Seven neutrons in the 0i13/2 shell with pairing and a quadrupole force: bounds on the lowest I = 1/2 level

Seven neutrons occupy one j = 13/2 orbit, a finite basis of 14 states, as in the simplest model of ¹⁸⁹Pb on a ¹⁸²Pb core. In MeV,
H = −5 n₀ − 0.82 n₂ − 0.44 n₄ + 0.02 n₆ + 0.41 n₈ + 0.48 n₁₀ − 0.05 n₁₂,
where n_J counts the pairs of angular momentum J = 0, 2, …, 12. The pair energies are those of a quadrupole–quadrupole attraction, rounded, with a further 4 MeV of attraction for J = 0. Bound E, the lowest of the three levels with total spin I = 1/2.

Bounds are rounded outwards (lower ones down, upper ones up), and the certificate's collected terms down. Gaps and percentages come from the printed numbers.

⟨H⟩ depends only on the mean n_J ≥ 0, so minimizing it under any conditions that every state obeys bounds E from below. There are 7·6/2 = 21 pairs, so E ≥ 21·(−5) = −105. Written as a sum over pairs, I² fixes X = 6 n₂ + 20 n₄ + 42 n₆ + 72 n₈ + 110 n₁₀ + 156 n₁₂ at I(I + 1) + 7·5·j(j + 1) = 3/4 + 6825/4 = 1707. These sum rules give −50.84, at n₀ = 523/52 and n₁₂ = 569/52.

The square of the rank-k multipole operator (k = 2, …, 13) can't be negative. Recoupled into pairs, it is G_k = 7 + 2 Σ R_k(J) n_J ≥ 0, with R_k(J) = −14{13/2 13/2 J; 13/2 13/2 k} (a 6j symbol). With v particles unpaired (the seniority), the quasi-spin Casimir gives n₀ = (7 − v)(9 − v)/28. The levels divide into 1 with v = 5 and 2 with v = 7, so n₀ ≤ 2/7.

Of these 13 inequalities the minimum violates seven. Each step imposes the violated one that raises the bound most. Only the closest runners-up are named, and bounds come from the unrounded minima.
1. Imposing n₀ ≤ 2/7 gives E ≥ −10.29, at n₀ = 2/7, n₂ ≈ 10.16 and n₁₂ ≈ 10.55. In its place, G₁₃ (which was −13) would give −15.62, G₃ (which was −21) would give −19.71 and G₇ (which was −16) would give −25.04.
2. G₃ = 7 − (48620 n₀ + 31603 n₂ + 2105 n₄ − 19994 n₆ − 16654 n₈ + 10725 n₁₀ + 17303 n₁₂)/24310 is −14.3 there. Imposing G₃ ≥ 0 gives E ≥ −6.33, at n₀ = 2/7, n₄ ≈ 10.12, n₆ ≈ 1.29 and n₁₂ ≈ 9.30. In its place, G₁₃ (which was −6.8) would give −7.36, G₅ (which was −6.3) would give −8.84 and G₁₀ (which was −2.2) would give −9.82.
3. G₄ = 7 + (7956 n₀ + 3519 n₂ − 2263 n₄ − 3006 n₆ + 1494 n₈ + 2349 n₁₀ − 3861 n₁₂)/3978 is −8.19 there. Imposing G₄ ≥ 0 gives E ≥ −5.02, at n₀ = 2/7, n₂ ≈ 4.85, n₆ ≈ 5.73, n₈ ≈ 1.71 and n₁₂ ≈ 8.43. In its place, G₁₂ (which was −2.9) would give −6.03.
4. G₅ = 7 − (184756 n₀ + 39083 n₂ − 81415 n₄ − 2886 n₆ + 64614 n₈ − 60159 n₁₀ + 73931 n₁₂)/92378 is −3.4 there. Imposing G₅ ≥ 0 gives E ≥ −4.74, at n₀ = 2/7, n₂ ≈ 3.014, n₄ ≈ 4.401, n₆ ≈ 1.500, n₈ ≈ 3.604 and n₁₂ ≈ 8.195. In its place, G₁₃ (which was −0.40) would give −4.86.
Now all 13 hold. For a certificate, subtract the conditions with rounded multipliers, collect terms, and give all 21 pairs the lowest coefficient:
H ≥ H − 3.983 (2/7 − n₀) − 0.4729 G₃ − 0.2732 G₄ − 0.0822 G₅ − 0.006865 (X − 1707)
≥ 4.7824 − 0.4532 n₀ − 0.4534 n₂ − 0.4534 n₄ − 0.4534 n₆ − 0.4534 n₈ − 0.2814 n₁₀ − 0.4534 n₁₂
≥ 4.7824 − 21·0.4534 ≥ −4.74.
Leaving out one group at a time, the linear program falls to −12.35 without seniority, to −9.82 without the odd-rank G_k and to −6.30 without the even-rank G_k.

Trial states in this sector bound E from above. One of greatest G₂, with n_J ≈ 0, 2.29, 2.86, 2.57, 4.35, 3.86, 5.06, gives E ≤ 0.31. The best I = 1/2 vector in 169 determinants (0.1 s), with n_J ≈ 0.29, 2.05, 1.75, 3.62, 4.10, 4.85, 4.35, gives E ≤ −0.01. (The state of seniority 5 does as well, to two decimals.) The best vector's excess of 4.73 MeV over −4.74 comes from the certificate's terms (multiplier times value in the unrounded state), led by 0.4729·4.16 for G₃ (41.6%), 0.2732·5.83 for G₄ (33.7%), 0.172·4.85 for n₁₀ (17.6%) and 0.0822·4.02 for G₅ (7.0%).

For O of the form a†a†a† (T1) or a†a†a (T2), the three-body terms of O†O + OO† ≥ 0 cancel, which leaves 34 matrix conditions on the n_J, of size ≤ 7. Step 4 violates 21, above all T2 at rank 7/2. That one implies 15 n₀ + 20 n₂ + 30 n₄ + 19 n₆ + 11 n₈ + 125 n₁₀ − 89 n₁₂ ≥ 0, where step 4 has −465, and this cut alone gives −3.88. With all 34, a minimum (uncertified) has n_J ≈ 0.29, 2.44, 3.58, 2.33, 3.30, 2.83, 6.25.
conditions | E ≥ | gap | time
sum rules | −50.84 | 928% | <1 ms
linear program | −4.74 | 86% | 2 ms
+ T1 | −2.87 | 52% | 20 ms
+ T2 | −2.56 | 47% | 70 ms
Gaps to the upper bound are shares of the 5.48 MeV spread of the pair energies. So −2.56 ≤ E ≤ −0.01 MeV, with the lower bound from the T2 row, whose own certificate isn't printed.

Nearby spins have these numbers of levels, two lower bounds and upper bound.
I | levels | linear program | + T1, T2 | E ≤
1/2 | 3 | −4.74 | −2.56 | −0.01
3/2 | 4 | −7.00 | −4.93 | −2.46
5/2 | 7 | −6.96 | −4.91 | −2.25
7/2 | 9 | −6.92 | −4.89 | −2.46
9/2 | 10 | −6.85 | −4.85 | −3.95
11/2 | 11 | −6.78 | −4.81 | −4.25
13/2 | 13 | −9.93 | −8.11 | −7.06
15/2 | 12 | −6.56 | −4.67 | −3.32
The ground state lies at or below −7.06. Run on all 24 possible spins, listed or not, the linear program proves that it has I = 13/2, the least bound among the rest being −7.00 at I = 3/2.